Three strictly correlated electrons in a harmonic dot

In the continuous plane, three electrons have the angle-averaged density ρ of oscillator orbitals of unit length. By radial nodes and angular momentum, the occupations are 1 in (0, 0) and 2 in (0, 1). Pairs at distance d repel with w = 1/d − 1/√(d² + 4). V is the least mean repulsion of any plan, a joint distribution of the 3 positions with density ρ.

Bounds on V are rounded outwards (lower ones down, upper ones up), and percentages come from the printed numbers unless stated otherwise.

A first bound uses only ∫r²ρ = 1·1 + 2·2 = 5. As Σ_{i<j} d² = 3Σ|r_i|² − |Σr_i|², the mean d² of the 3 pairs is at most 1·5 = 5, and since w is falling and convex in d², V is at least 3 times w at that d²: V ≥ 0.341.

Upper bounds. The mean number N(r) within r is 1, 2 at r = 0.926, 1.39. Cut ρ into 1200 thin annuli of equal weight, deal them into 400 equally likely configurations, optimize each one's angles and rotate it at random. Placing electrons at N(r) = t, 1 + t, 2 + t for 0 < t < 1 gives V ≤ 0.48866, the zigzag t, 2 − t, 2 + t gives 0.45795, and annealing the deal gives 0.44828 (2 s).

Lower bounds. Suppose w ≥ g = u(r) + u(r′) + Σ_{l≤L} K_l(r, r′) cos lθ at all radii and mutual angles θ, where each kernel K_l is positive semidefinite. Summed over all pairs and self-pairs, its term is a sum of squared multipole moments, which average at least those of ρ (zero for l > 0). So V ≥ 2∫ρu + ½∬ρρK₀ − ½Σ∫ρK_l(r, r). A semidefinite program finds g in 18 radial splines, and interval arithmetic checks it everywhere, lowering it slightly where needed. Gaps to the best plan are relative to its repulsion:
L | unknowns | V ≥ | gap | time | g at r = r′ = 1.2
0 | 171 | 0.34762 | 22% | 6 s | 0.097
1 | 342 | 0.44765 | 0.14% | 7 s | 0.189 + 0.110 cos θ
2 | 513 | no gain | 0.14% | 9 s | 0.190 + 0.111 cos θ
3 | 684 | no gain | 0.14% | 8 s | 0.190 + 0.111 cos θ
Terms of g under 0.0005 in size are left out.

So 0.44765 ≤ V ≤ 0.44828. What follows is uncertified. In the best plan, multipole fluctuations account for 19% of the unrounded gap (l = 0), 14% (l = 1) and 3% (l = 2). The rest is any other l, w − g on the plan's pairs, and discretization.

The bound's derivative approximates the Kantorovich potential v = δV/δρ; a trap −v would balance the repulsion. The last three columns are averages over the best plan, for an electron at r and for the count within r:
r | N(r) | ρ | v − v(2) | outward force | distance to nearest neighbour | count's variance
0.43 | 0.20 | 0.36 | 0.462 | 0.29 | 1.8 | 0.16
0.72 | 0.60 | 0.39 | 0.369 | 0.34 | 1.6 | 0.24
0.88 | 0.90 | 0.37 | 0.313 | 0.35 | 1.7 | 0.34
1 | 1.16 | 0.35 | 0.272 | 0.34 | 1.7 | 0.23
1.2 | 1.61 | 0.29 | 0.205 | 0.32 | 1.8 | 0.40
1.3 | 1.82 | 0.26 | 0.174 | 0.31 | 1.8 | 0.68
1.4 | 2.03 | 0.22 | 0.144 | 0.29 | 1.8 | 0.63
1.6 | 2.37 | 0.15 | 0.0887 | 0.26 | 1.8 | 0.51
2 | 2.80 | 0.052 | 0 | 0.19 | 2.3 | 0.16

How closely the rounded series for g follow w at r = r′ = 1.2 (rounded and not yet lowered, they can slightly exceed it):
θ | w | L = 1 | L = 2
15° | 2.698 | 0.295 | 0.297
30° | 1.132 | 0.284 | 0.286
45° | 0.634 | 0.267 | 0.268
60° | 0.405 | 0.244 | 0.246
75° | 0.281 | 0.217 | 0.219
90° | 0.208 | 0.189 | 0.190
105° | 0.163 | 0.161 | 0.161
120° | 0.134 | 0.134 | 0.135
150° | 0.105 | 0.094 | 0.094
180° | 0.097 | 0.079 | 0.079

Each program's dual is a relaxed pair distribution. In any plan 3 + 2⟨Σ_{i<j} cos lθ⟩ is a mean square, but these distributions need to keep it nonnegative only for l ≤ L:
l | L = 1 | L = 2 | plan
1 | 0.1 | 0.1 | 0.1
2 | 0.1 | 0.2 | 0.2
3 | 8 | 8 | 8
4 | 0.9 | 0.7 | 1.4
5 | 1.2 | 1.2 | 0.4
6 | 6 | 6 | 6

Some of the plan's configurations, as radii and angles from the outermost, with their repulsion before rounding:
1.7 at 0°, 1.7 at 117°, 0.31 at 239°: repulsion 0.405
1.5 at 0°, 1.4 at 112°, 0.52 at 238°: repulsion 0.455
1.4 at 0°, 1.3 at 112°, 0.66 at 236°: repulsion 0.479
2.5 at 0°, 0.79 at 100°, 0.78 at 260°: repulsion 0.390
1.3 at 0°, 1.1 at 115°, 0.88 at 240°: repulsion 0.499